Temple's inequality by Wick ordering in two dimensions

(a) A particle in two dimensions has H = −∇² + V with V = x⁴/2 + y⁴/4 − x²y/2 + x² + y² (ħ²/2m = 1). E₀ is its lowest energy. Enclose E₀ from the mean and variance of H in a Gaussian.
(b) As in (a), with V = 2x⁴ + y⁴/4 − x²y/2 + x² + y².

Bounds are rounded outwards (lower ones down, upper ones up), and energy variances are rounded up. Gaps and percentages come from the rounded numbers as printed.

(a) The ground state is unchanged by every reversal of coordinates that keeps V; let E₁ be the next such level. With V₀ = x² + 16y²/9,
  V − V₀ = (1/2)(x² − y²/4 − 1/4)² + (7/32)(y² − 121/63)² + (1/4)(xy − x)² − 1901/2268
V₀'s first such excited state is the one that grows as y times its Gaussian, at 1 + 4/3 + 8/3 = 5, so E₁ ≥ 5 − 1901/2268 > 41/10 = ρ. If E₁ ≥ ρ, then (H − E₀)(H − ρ) ≥ 0, so a state of mean energy η < ρ and variance σ² gives Temple's bounds η − σ²/(ρ − η) ≤ E₀ ≤ η.

If a Gaussian φ² gives x the variance α, the Wick powers :x²: = x² − α, :x³: = x³ − 3αx and :x⁴: = x⁴ − 6αx² + 3α² are orthogonal, with ⟨(:xⁿ:)²⟩ = n!αⁿ. Mixed powers are their products. In them, the constant term of Hφ/φ is η and the rest gives σ².

Take φ = e^(−3x²/4 − 3y²/4), with variances (1/3, 1/3). Then
  Hφ/φ = x⁴/2 + y⁴/4 − x²y/2 − 5x²/4 − 5y²/4 + 3
    = (1/2):x⁴: + (1/4):y⁴: − (1/2):x²y: − (1/4):x²: − (3/4):y²: − (1/6):y: + 29/12
  σ² = (1/2)²(8/27) + (1/4)²(8/27) + (1/2)²(2/27) + (1/4)²(2/9) + (3/4)²(2/9) + (1/6)²(1/3) ≤ 0.26
with 48% of that from :y²:. So η = 29/12 and E₀ ≥ 29/12 − 0.26/(41/10 − 29/12) = 13709/6060 > 2.262.

Take φ = e^(−3x²/4 − 5y²/8), with variances (1/3, 2/5). Then
  Hφ/φ = x⁴/2 + y⁴/4 − x²y/2 − 5x²/4 − 9y²/16 + 11/4
    = (1/2):x⁴: + (1/4):y⁴: − (1/2):x²y: − (1/4):x²: + (3/80):y²: − (1/6):y: + 479/200
  σ² = (1/2)²(8/27) + (1/4)²(384/625) + (1/2)²(4/45) + (1/4)²(2/9) + (3/80)²(8/25) + (1/6)²(2/5) ≤ 0.161
with 46% of that from :x⁴:. So η = 479/200 and E₀ ≥ 479/200 − 0.161/(41/10 − 479/200) > 2.300.

So 2.300 ≤ E₀ ≤ 2.395, a gap of 4.0% of the zero-point energy. Numerically (uncertified) E₀ ≈ 2.3760. On the same scale the lower bounds 2.262 and 2.300 miss it by 4.8% and 3.2%, and the upper bounds 2.417 and 2.395 by 1.7% and 0.80%.

(b) With V₀ = 16x²/9 + 16y²/9,
  V − V₀ = 2(x² − y²/16 − 37/144)² + (31/128)(y² − 485/279)² + (1/4)(xy − x)² − 8677/10044
V₀'s first such excited state is the one that grows as y times its Gaussian, at 4/3 + 4/3 + 8/3 = 16/3, so E₁ ≥ 16/3 − 8677/10044 > 22/5 = ρ.

Take φ = e^(−x² − y²/2), with variances (1/4, 1/2). Then
  Hφ/φ = 2x⁴ + y⁴/4 − x²y/2 − 3x² + 3
    = 2:x⁴: + (1/4):y⁴: − (1/2):x²y: + (3/4):y²: − (1/8):y: + 45/16
  σ² = 2²(3/32) + (1/4)²(3/2) + (1/2)²(1/16) + (3/4)²(1/2) + (1/8)²(1/2) ≤ 0.774
with 48% of that from :x⁴:. So η = 45/16 and E₀ ≥ 45/16 − 0.774/(22/5 − 45/16) > 2.324.

Take φ = e^(−x² − 2y²/3), with variances (1/4, 3/8). Then
  Hφ/φ = 2x⁴ + y⁴/4 − x²y/2 − 3x² − 7y²/9 + 10/3
    = 2:x⁴: + (1/4):y⁴: − (1/2):x²y: − (31/144):y²: − (1/8):y: + 2129/768
  σ² = 2²(3/32) + (1/4)²(243/512) + (1/2)²(3/64) + (31/144)²(9/32) + (1/8)²(3/8) ≤ 0.436
with 86% of that from :x⁴:. So η = 2129/768 and E₀ ≥ 2129/768 − 0.436/(22/5 − 2129/768) > 2.504.

So 2.504 ≤ E₀ ≤ 2.773, a gap of 9.8% of the zero-point energy. Numerically (uncertified) E₀ ≈ 2.7458. On the same scale the lower bounds 2.324 and 2.504 miss it by 15% and 8.8%, and the upper bounds 2.813 and 2.773 by 2.4% and 0.99%.